Boundary terms in a cluster bound for the spinless t–V model on a two-dimensional net with 8-rings and two sites per cell at n = 1/2

Spinless fermions move on an infinite two-dimensional lattice with sites A and B in each cell. Each cell's bonds, with the far end's cell offset in brackets, are of two types:
  α: A–B
  β: A–A(0,1), B–B(1,1)
Each site has three bonds.

  H = Σ_bonds [−t T_ij + V q_i q_j],

with T_ij = c†_i c_j + h.c. and q_i = n_i − ½. Here t = 1 and V = 1. There are n = 1/2 fermions per site, or 1 per cell, and e is the ground-state energy per site.

Take the cluster A00 B00 A10 A11 B11 A12, with sites numbered 1 to 6 in that order. Sites are named by position, so B10 is site B of cell (1,0). Which equalities between the means of equivalent operators raise its lower bound on e most, starting from equal weights?

Bounds are rounded outwards (lower ones down, upper ones up). Gaps and percentages come from the printed numbers.

Averaging a ground state over the lattice's symmetries keeps its energy and gives equivalent terms equal means. All sites are equivalent. So if a cluster operator h has the same total coefficient, for each type of term, as one cell of H, then 2e = ⟨h⟩, which is at least the lowest level λ of h over all sectors of particle number. Particle–hole symmetry makes a chemical potential unnecessary. A cluster's means refer to the lowest state of h, or to a mixture if there are several. The cluster has the bonds α 12 45, β 25 34 46. Equal weights give
  h = −0.5(T_12 + T_45) − (2/3)(T_25 + T_34 + T_46) + 0.5(q_1 q_2 + q_4 q_5) + (2/3)(q_2 q_5 + q_3 q_4 + q_4 q_6),
and e ≥ −1.1066. The largest sector has 20 states. Some of the means that should agree are (uncertified)
  T_12 0.616, T_45 0.302;
  q_1 q_2 −0.126, q_4 q_5 −0.061;
  T_25 0.744, T_34 0.650;
  q_2 q_5 −0.162, q_3 q_4 −0.143.

Upper bounds come from trial states. Uncorrelated sites, filled at random, have energy 0. A Hartree–Fock state in a doubled cell (densities that differ by up to 0.40 on equivalent sites) gives e ≤ −0.8671. Separate strips holding 11/12 of the bonds, in matrix-product states of bond dimension 50, give e ≤ −0.8291. A gap is the distance from a lower bound to −0.8671, relative to the energy 0.8671 gained over the uncorrelated sites.

If operators F and G are equivalent in the lattice, a multiple of F − G may be added to h, and the best one forces ⟨F⟩ = ⟨G⟩. Below, operators are averaged over the permutations generated by (3 6). For the five types of operator whose means disagree most, among simple ones on up to three orbitals, imposing just the most violated relation gives
  T_12 − T_45, with mean 0.314: e ≥ −1.0847;
  q_4 T_35 − q_2 T_15, with mean 0.111: e ≥ −1.0815;
  T_25 − T_34, with mean 0.094: e ≥ −1.1023;
  q_4 q_5 − q_1 q_2, with mean 0.065: e ≥ −1.0949;
  q_3 q_5 − q_2 q_4, with mean 0.055: e ≥ −1.1016.
Each step below makes such trials and keeps the best, reoptimizing all coefficients. An arrow is a translation, and ~ another symmetry.
step | F | G | their sites | ⟨F⟩, ⟨G⟩ before | both after | lower bound | its rise as a share of the starting gap
1 | q_4 T_35 | q_2 T_15 | A11 A10 B11 ~ B00 A00 B11 | −0.082, −0.193 | −0.115 | −1.0815 | 10%
2 | q_3 q_4 | q_2 q_5 | A10 A11 ~ B00 B11 | −0.127, −0.189 | −0.126 | −1.0677 | 5.8%
3 | q_4 q_5 | q_1 q_2 | A11 B11 → A00 B00 | −0.064, −0.185 | −0.105 | −1.0457 | 9.2%
4 | q_3 q_5 | q_1 q_5 | A10 B11 ~ A00 B11 | 0.085, 0.026 | 0.055 | −1.0363 | 3.9%
5 | T_25 | T_34 | B00 B11 ~ A10 A11 | 0.675, 0.556 | 0.577 | −1.0242 | 5.1%
6 | T_12 | T_45 | A00 B00 → A11 B11 | 0.574, 0.508 | 0.531 | −1.0165 | 3.2%
7 | q_1 q_5 | q_2 q_4 | A00 B11 ~ B00 A11 | 0.080, 0.037 | 0.039 | −1.0108 | 2.4%
8 | q_1 T_24 | q_4 T_15 | A00 B00 A11 ~ A11 A00 B11 | 0.001, −0.004 | −0.002 | −1.0107 | 0.04%

At step 2 the largest mismatch, 0.128 between T_25 and T_34, would have gained 0.0040, against 0.0138 for the one kept. Steps 1, 4, 7 and 8 bring in operators that h did not contain. Rounded to three decimals, the final certificate adds to h
  0.016(q_4 T_35 − q_2 T_15) + 0.701(q_3 q_4 − q_2 q_5) + 0.532(q_4 q_5 − q_1 q_2) + 0.402(q_3 q_5 − q_1 q_5) + 0.649(T_25 − T_34) + 0.474(T_12 − T_45) + 0.388(q_1 q_5 − q_2 q_4) + 0.063(q_1 T_24 − q_4 T_15).
With 0, 1, 2, … fermions the lowest levels are about 0.75, −1.983, −2.021, −2.021, −2.021, −1.983, 0.75. The proved minimum gives e ≥ −2.0213/2 ≥ −1.0107.

Optimizing the weights of H's terms imposes 4 relations and gives −1.0200. Whole families add to that:
family | more relations | lower bound | share of that gap closed
+ q_i q_j | 2 | −1.0111 | 5.8%
+ q_k T_ij | 4 | −1.0172 | 1.8%
+ the families on up to two orbitals together | 2 | −1.0111 | 5.8%
+ the families on up to three orbitals together | 6 | −1.0105 | 6.2%
The single families' largest mismatches at the optimized weights are q_3 q_5 0.092 against q_2 q_4 0.034; q_2 T_35 0.089 against q_3 T_24 0.070.
The last row took <0.1 s from a warm start, and the eight chosen relations reach 99.8% of its gain over their starting point.

The gap 0.1434 of the best bound splits among the terms of H by the difference of their uncertified means:
term | coefficient per site | mean in the bound | in the best trial state | part of the gap
T_ij on α bonds | −0.5 | 0.5567 | 0.4664 | 0.045
q_i q_j on α bonds | 0.5 | −0.1088 | −0.0940 | 0.007
T_ij on β bonds | −1 | 0.5656 | 0.4879 | 0.078
q_i q_j on β bonds | 1 | −0.1121 | −0.0991 | 0.013

Result: −1.0105 ≤ e ≤ −0.8671, a gap of 17%. The lower bound comes from adding the families on up to three orbitals together, by a separate certificate that is not shown.